Weighted cluster bounds for the ionic Hubbard model on the honeycomb lattice at n = 1

Spin-½ electrons move on an infinite two-dimensional lattice with sites A and B in each cell. Each cell's bonds, with the far end's cell offset in brackets, are A–B, B–A(1,0), B–A(0,1). Each site has three bonds.

  H = −Σ_bonds t T_ij + Σ_sites [(U/2) q_i² + ε q_i],

with T_ij = Σ_σ (c†_iσ c_jσ + h.c.) and q_i = n_i − 1. Here t = 1 and U = 3; ε = −3 on A; ε = 3 on B. There is n = 1 electron per site, and e is the ground-state energy per site. How well do clusters of 2 to 8 sites, and stars, bound e from below?

Bounds are rounded outwards (lower ones down, upper ones up), and levels are rounded down unless marked “about”. Unless stated otherwise, gaps and percentages come from the printed numbers.

Single bonds. Sharing each site's terms equally among its bonds writes H as a sum of two-site operators h.
  3 per cell (1 = A, 2 = B): h = −T_12 + 0.5(q_1² + q_2²) − q_1 + q_2. Its covalent and two ionic singlets form [[0, −√2, −√2], [−√2, −1, 0], [−√2, 0, 3]]. With N = 0 to 4 electrons the lowest levels are 1, 0.5 − √2 ≥ −0.9143, −2.1414, 0.5 − √2 ≥ −0.9143 and 1.
A bond holds N = 2 on average, and that level lies on the levels' lower convex hull, so e ≥ 3/2 × [−2.1414] = −3.2121.

Stars. Give each site its own terms and half of each of its bonds. Its neighbours then enter through a single orbital 2, with hopping ½√(Σt²).
  A: Σt² = 3 × 1², so h = −√0.75 T_12 + 1.5 q_1² − 3 q_1, with lowest levels 4.5, 2.25 − 0.25√93 ≥ −0.1610, −2.2426, −0.75 − 0.25√21 ≥ −1.8957 and −1.5 for N = 0 to 4.
  B: Σt² = 3 × 1², so h = −√0.75 T_12 + 1.5 q_1² + 3 q_1, with lowest levels −1.5, −0.75 − 0.25√21 ≥ −1.8957, −2.2426, 2.25 − 0.25√93 ≥ −0.1610 and 4.5 for N = 0 to 4.
So e ≥ [−2.2426 − 2.2426]/2 = −2.2426.

Upper bounds come from trial states. Uncorrelated sites, filled at random so as to minimize just the on-site terms, have energy −1.5. A Hartree–Fock state with no appreciable local spins and about equal densities on equivalent sites gives e ≤ −2.1821. Separate strips holding 11/12 of the bonds, in matrix-product states of bond dimension 120, give e ≤ −2.1422. A gap is the distance from a lower bound to −2.1821, relative to the energy −1.5 + 2.1821 = 0.6821 gained over the uncorrelated sites.

Anderson's clusters. Averaging a ground state over the lattice's symmetries keeps its energy and gives equivalent terms equal means. So if a cluster operator h has the same total coefficient, for each type of term, as one cell of H − μ Σ q_i, then 2e = ⟨h⟩, which is at least the lowest level λ of h over all sectors of particle number and Sᶻ. Each bound has its own best μ, and a cluster's means refer to a mixture of the lowest states of h with the right density. The table gives the lower bound on e when each total is shared equally, and when the shares are optimized. Sites are named by position, so B10 is site B of cell (1,0).
row | sites | shape | bonds | largest sector | equal weights | optimized | gap | seconds
(a) | A00 B00 A01 | path | 2 | 9 | −2.5229 | −2.5229 | 50% | <0.1
(b) | A00 B00 A01 A10 | star | 3 | 36 | −2.2454 | −2.2454 | 9.3% | <0.1
(c) | A01 B01 A10 B10 A11 | path | 4 | 100 | −2.4898 | −2.4661 | 42% | 0.2
(d) | A00 B00 A01 B01 A10 | tree | 4 | 100 | −2.4575 | −2.2454 | 9.3% | 0.3
(e) | B00 A01 B01 A10 B10 A11 | 6-ring | 6 | 400 | −2.4651 | −2.4651 | 41% | 0.1
(f) | A01 B01 A02 B10 A11 B11 | tree | 5 | 400 | −2.5164 | −2.2398 | 8.5% | 0.5
(g) | A00 B00 A01 B01 A10 B10 A11 | 6-ring, one dangling site | 7 | 1225 | −2.3661 | −2.2454 | 9.3% | 7
(h) | A01 B01 A02 B02 B10 A11 B11 | tree | 6 | 1225 | −2.4411 | −2.2397 | 8.4% | 3
(i) | A01 B01 A02 B02 B10 A11 B11 A12 | 6-ring, two dangling sites | 8 | 4900 | −2.4313 | −2.2395 | 8.4% | 40
(j) | A01 B01 A02 A10 B10 A11 B11 A20 | tree | 7 | 4900 | −2.3501 | −2.2310 | 7.2% | 4
With equal weights (c), (d), (e), (f), (g), (h), (i) and (j) each lose to some smaller cluster. Optimized, (f) with 6 sites beats every equal-weight row. At equal size, optimized (f) beats (e), (h) beats (g) and (j) beats (i) despite having fewer bonds.

Number the sites as listed, from 1. Row (c) has bonds 12 25 34 45. Its optimized weights, at μ = −0.69, round to
  h = −0.98(T_12 + T_34)/2 − 2.02(T_25 + T_45)/2 + 0.25(q_1² + q_3²)/2 + 1.25 q_5² + 1.5(q_2² + q_4²)/2 − 0.05(q_1 + q_3)/2 − 2.26 q_5 + 3.69(q_2 + q_4)/2.
With 0, 1, 2, … electrons the lowest levels are about 1.62, −2.30, −4.31, −4.61, −4.86, −4.931, −4.933, −3.49, −1.65, 1.22, 4.38. The proved minimum gives e ≥ −4.9328/2 = −2.4664. A separate certificate, not shown, has less rounded coefficients, and its own minimum over all particle numbers gives −2.4661.

Row (d) has bonds 12 23 25 34. Its optimized weights, at μ = −1.62, round to
  h = −2(T_12 + T_25)/2 − T_23 + (q_1² + q_5²)/2 + 0.5 q_3² + 1.5 q_2² − 0.92(q_1 + q_5)/2 − 0.46 q_3 + 4.62 q_2.
The levels are about −0.24, −1.84, −3.24, −4.03, −4.488, −4.490, −4.491, −4.491, −4.491, −0.34, 6.24. The proved minimum gives e ≥ −4.4911/2 ≥ −2.2456. A separate certificate with less rounded coefficients gives −2.2454.

Row (f) has bonds 12 23 25 45 56. Its optimized weights, at μ = 0, round to
  h = −(T_12 + T_23)/2 − T_25 − (T_45 + T_56)/2 + 0.13(q_1² + q_3²)/2 + 1.37 q_5² + 1.37 q_2² + 0.13(q_4² + q_6²)/2 − 0.12(q_1 + q_3)/2 − 2.88 q_5 + 2.88 q_2 + 0.12(q_4 + q_6)/2.
The levels are about 3.00, −1.53, −3.79, −4.13, −4.42, −4.478, −4.481, −4.478, −4.42, −4.13, −3.79, −1.53, 3.00. The proved minimum gives e ≥ −4.4810/2 = −2.2405. A separate certificate with less rounded coefficients gives −2.2398.

Row (j) has bonds 12 23 26 45 56 58 67. In its certificate, at μ = −1.06, h is the sum over rows of the coefficient times the average of the operators.
operators | equal share | mean at equal shares (uncertified) | optimized coefficient, rounded
T_ij, total −3:
  T_12, T_23, T_45, T_58 | 4/7 | 0.92 | −1.616
  T_26, T_56 | 2/7 | 0.71 | −1.231
  T_67 | 1/7 | 1.00 | −0.153
q_i² on A, total 1.5:
  q_1², q_3², q_4², q_8² | 4/5 | 0.74 | 0.425
  q_6² | 1/5 | 0.72 | 1.075
q_i² on B, total 1.5:
  q_2², q_5² | 2/3 | 0.70 | 1.47
  q_7² | 1/3 | 0.85 | 0.03
q_i on A, total −1.94:
  q_1, q_3, q_4, q_8 | 4/5 | 0.73 | −0.381
  q_6 | 1/5 | 0.68 | −1.559
q_i on B, total 4.06:
  q_2, q_5 | 2/3 | −0.66 | 4.066
  q_7 | 1/3 | −0.84 | −0.006
The levels are about 0.88, −1.95, −3.05, −3.43, −3.79, −4.05, −4.30, −4.38, −4.462, −4.462, −4.462, −4.457, −4.40, −2.76, −0.89, 2.03, 5.12. The proved minimum gives e ≥ −4.4620/2 = −2.2310. Equal weights let ⟨T_67⟩ exceed ⟨T_26⟩ by 0.29, and the optimum brings both to about 0.78.

Reweighting (j) gains 0.1191, or 71% of its gap at equal weights. By the unrounded bounds of separate runs, reweighting only q_i gives 46% of that gain, only q_i² gives 33% and only T_ij gives 9%. Reweighting all but q_i gives 78%, all but q_i² gives 95% and all but T_ij gives 48%.

The gap 0.0489 of (j) splits among the terms of H by the difference of their uncertified means:
term | coefficient per site | mean in the bound | in the best trial state | part of the gap
T_ij | −1.5 | 0.7807 | 0.7150 | 0.099
q_i² on A | 0.75 | 0.7437 | 0.7941 | 0.038
q_i² on B | 0.75 | 0.7487 | 0.7941 | 0.034
q_i on A | −1.5 | 0.7264 | 0.7670 | −0.061
q_i on B | 1.5 | −0.7264 | −0.7670 | −0.061

Result: −2.2310 ≤ e ≤ −2.1821, a gap of 7.2%. The lower bound comes from row (j), as worked above.